12 repelling beads joined by 24 springs

Classical beads a to l move in three dimensions. Each of the springs ab, ac, ai, al, bc, be, bk, cd, cg, de, df, dl, ef, eh, fg, fj, gh, gi, hi, hk, ij, jk, jl, kl has the energy r²/2, and each of the 66 pairs of beads adds 1/r², r being their distance. Springs can cross. Enclose the lowest energy E₀.

Bounds are rounded outwards (lower ones down, upper ones up), the best c down, and energies in other dimensions up. Unless stated otherwise, gaps come from the printed bounds.

For any w > 0, 1/r² ≥ m(w) − wr²/2 with m = √(2w), and equality at w = 2/r⁴. Giving each pair a weight w leaves Σ m(w) plus a quadratic form in the positions, with the matrix Ω = L − L(w), where L is the springs' graph Laplacian and L(w) that of the weights. So Ω ⪰ 0 proves E₀ ≥ Σ m(w).

Equal weights. The degrees are 4, 4, 4, 4, 4, 4, 4, 4, 4, 4, 4, 4, and det(λ − L) = λ(λ − 3)(λ − 4)²(λ − 5)(λ − 7)(λ² − 8λ + 13)²(λ² − 9λ + 16). Its lowest nonzero root, 2.2679, must cover the eigenvalue 12w of L(w), so w = 0.1889 (rounded down) and E₀ ≥ 40.56.

Paths. There are 24, 38, 4 pairs at graph distances D = 1, 2, 3. Try w = c/D⁴. By Cauchy–Schwarz a pair's r² is at most D times the sum of r² along a shortest path, so it loads each spring there by c/D³, shared equally among such paths. The loads, divided by c, are
ai cg dl fj: 1 + 4/8 + (6/7)/27 = 1.5317
be bk eh hk: 1 + 4/8 + (1/7)/27 = 1.5053
al cd fg ij: 1 + 3/8 + (6/7)/27 = 1.4067
ab bc de ef gh hi jk kl: 1 + 3/8 + (1/7)/27 = 1.3803
ac df gi jl: 1 + 2/8 + (6/7)/27 = 1.2817
Loads up to 1 keep Ω ⪰ 0, so c ≈ 0.653. The unrounded c gives m ≈ 1.1427, 0.2857, 0.1270 and E₀ ≥ 38.78. Testing Ω directly allows c = 0.8047, for 43.06.

Free weights. E is convex in the Gram matrix of the beads, so its minimum in 11 dimensions is easy to find, and its unrounded distances give the best w, here rounded down.
pairs | D | r | w | m | r in 3D
ab bc de ef gh hi jk kl | 1 | 1.347 | 0.606 | 1.10091 | 1.17–1.50
ac df gi jl | 1 | 1.287 | 0.728 | 1.20665 | 1.21–1.24
ai cg dl fj | 1 | 1.481 | 0.415 | 0.91104 | 1.54–2.11
al cd fg ij | 1 | 1.402 | 0.517 | 1.01686 | 1.18
be bk eh hk | 1 | 1.441 | 0.464 | 0.96333 | 1.52
ad aj cf cl dg fi gj il | 2 | 1.968 | 0.133 | 0.51575 | 1.82–1.99
ae bf bj ck dh ei gk hl | 2 | 2.296 | 0.072 | 0.37947 | 2.04–2.57
ag ci dj fl | 2 | 1.962 | 0.134 | 0.51769 | 1.96–2.45
ah bg bi ch dk ej el fk | 2 | 2.095 | 0.103 | 0.45387 | 2.16–2.38
ak bd bl ce eg fh hj ik | 2 | 1.742 | 0.217 | 0.65879 | 1.19–2.17
bh ek | 2 | 1.737 | 0.219 | 0.66182 | 1.56–2.21
af cj di gl | 3 | 2.404 | 0.0598 | 0.34583 | 2.42
Ω has the diagonal 0.882, 0.857, 0.882, 0.882, 0.857, 0.882, 0.882, 0.857, 0.882, 0.882, 0.857, 0.882, and exact elimination finds only the positive pivots 0.882, 0.681, 0.408, 0.617, 0.301, 0.306, 0.113, 0.04, 0.007, 0.02, 0.01. So E₀ ≥ 46.03. Weights of 14 digits (0.01 s) give 46.08, and with the best of 150 descents in 3D,
46.08 ≤ E₀ ≤ 48.94.

Relative to the upper bound, the gap is 17% with equal weights, 21% with paths, 12% with the best c and 5.8% with free weights. The relaxed optimum spans 4 dimensions (numerically), with Σx² = 5.36, 5.36, 4.46, 3.42 along its principal axes. The trial has Σx² = 7.15, 6.36, 6.26. Of the gap, from unrounded values, 11.8% is the quadratic form Ω, and the tangents lose 88.2%, led by the rows of ak (37.7%), ai (17.1%) and ab (10.0%). The best energies found in 1D (103.00) and in 2D (55.68) obey the same bound.